Quantum Max Cut on a 2×8 grid

On 16 qubits, hᵢⱼ = (1 − SWAPᵢⱼ)/2 projects on a singlet. Bound the top eigenvalue λ of Σ hᵢⱼ over the 22 edges 1–2, 1–9, 2–3, 2–10, 3–4, 3–11, 4–5, 4–12, 5–6, 5–13, 6–7, 6–14, 7–8, 7–15, 8–16, 9–10, 10–11, 11–12, 12–13, 13–14, 14–15, 15–16.

Bounds are rounded outwards (lower ones down, upper ones up). Percentages come from the printed bounds, and the share of λ that the matching achieves is rounded down.

Any state's score bounds λ from below. A maximum cut, {1,3,5,7,10,12,14,16} | {2,4,6,8,9,11,13,15}, takes every edge, and scores 22/2 as a product state. Singlets on the matching 1–9, 2–10, 3–11, 4–12, 5–13, 6–14, 7–15, 8–16 leave 1/4 on the other edges, and score 8 + 14/4 = 11.5.

From above, a star of d edges has Σh ≤ (d+1)/2, so the positive parts of 2⟨h⟩ − 1 form a fractional matching. Its dual, yᵢ + yⱼ ≥ 1 with y = 1 on {1,3,5,7,10,12,14,16} (0 elsewhere), gives λ ≤ (22 + 8)/2 = 15.

Squares of Hermitian operators are nonnegative, and expand by h² = h and {hᵢⱼ, hᵢₖ} = (hᵢⱼ + hᵢₖ − hⱼₖ)/2. Images are under the 4 symmetries generated by (1 8)(2 7)(3 6)(4 5)(9 16)(10 15)(11 14)(12 13) and (1 9)(2 10)(3 11)(4 12)(5 13)(6 14)(7 15)(8 16).
  (3 − 2(h₁,₂ + h₁,₉))² = 9 − 6(h₁,₂ + h₁,₉) − 2h₂,₉, weight 1, 4 images
  (2 − (h₁,₂ + h₂,₃ + h₂,₁₀))² = 4 − 2(h₁,₂ + h₂,₃ + h₂,₁₀) − 0.5(h₁,₃ + h₁,₁₀ + h₃,₁₀), weight 3, 4 images
  (2 − (h₂,₃ + h₃,₄ + h₃,₁₁))² = 4 − 2(h₂,₃ + h₃,₄ + h₃,₁₁) − 0.5(h₂,₄ + h₂,₁₁ + h₄,₁₁), weight 3, 4 images
  (2 − (h₃,₄ + h₄,₅ + h₄,₁₂))² = 4 − 2(h₃,₄ + h₄,₅ + h₄,₁₂) − 0.5(h₃,₅ + h₃,₁₂ + h₅,₁₂), weight 3, 4 images
The weighted sum is ≥ 0, with constant 4×9 + 4×3×4 + 4×3×4 + 4×3×4 = 180. Dropping non-edges, each coefficient of −h should reach 12:
  1–2, 7–8, 9–10, 15–16: 6 + 3×2 = 12
  1–9, 8–16: 2×6 = 12
  2–3, 6–7, 10–11, 14–15: 2×3×2 = 12
  2–10, 7–15: 2×3×2 = 12
  3–4, 5–6, 11–12, 13–14: 2×3×2 = 12
  3–11, 6–14: 2×3×2 = 12
  4–5, 12–13: 2×3×2 = 12
  4–12, 5–13: 2×3×2 = 12
So λ ≤ 180/12 = 15.

Diagonalization certifies 14.4154 ≤ λ ≤ 14.4155. Measured from the lower end, the stars are 4.1% off and these squares 4.1%. At level k of a hierarchy, a semidefinite program finds the best sum of squares of degree-k polynomials in Paulis or swaps:
  Pauli level 1 (36 moments): λ ≤ 22.0001, 53% off
  swap level 1 (1464 moments, 2 s): λ ≤ 14.5628, 1.0% off
  Pauli level 2 (1464 moments, 4 s): λ ≤ 14.4431, 0.19% off

Uncertified ⟨h⟩ at swap level 1 (in brackets, the top eigenstate), for one edge of each symmetry class: 0.68 (0.67) on 1–2, 0.78 (0.80) on 1–9, 0.60 (0.58) on 2–3, 0.67 (0.68) on 2–10, 0.64 (0.61) on 3–4, 0.69 (0.71) on 3–11, 0.63 (0.60) on 4–5, 0.67 (0.70) on 4–12.

By the printed squares alone, the matching achieves 11.5/15 ≥ 76.6% of λ.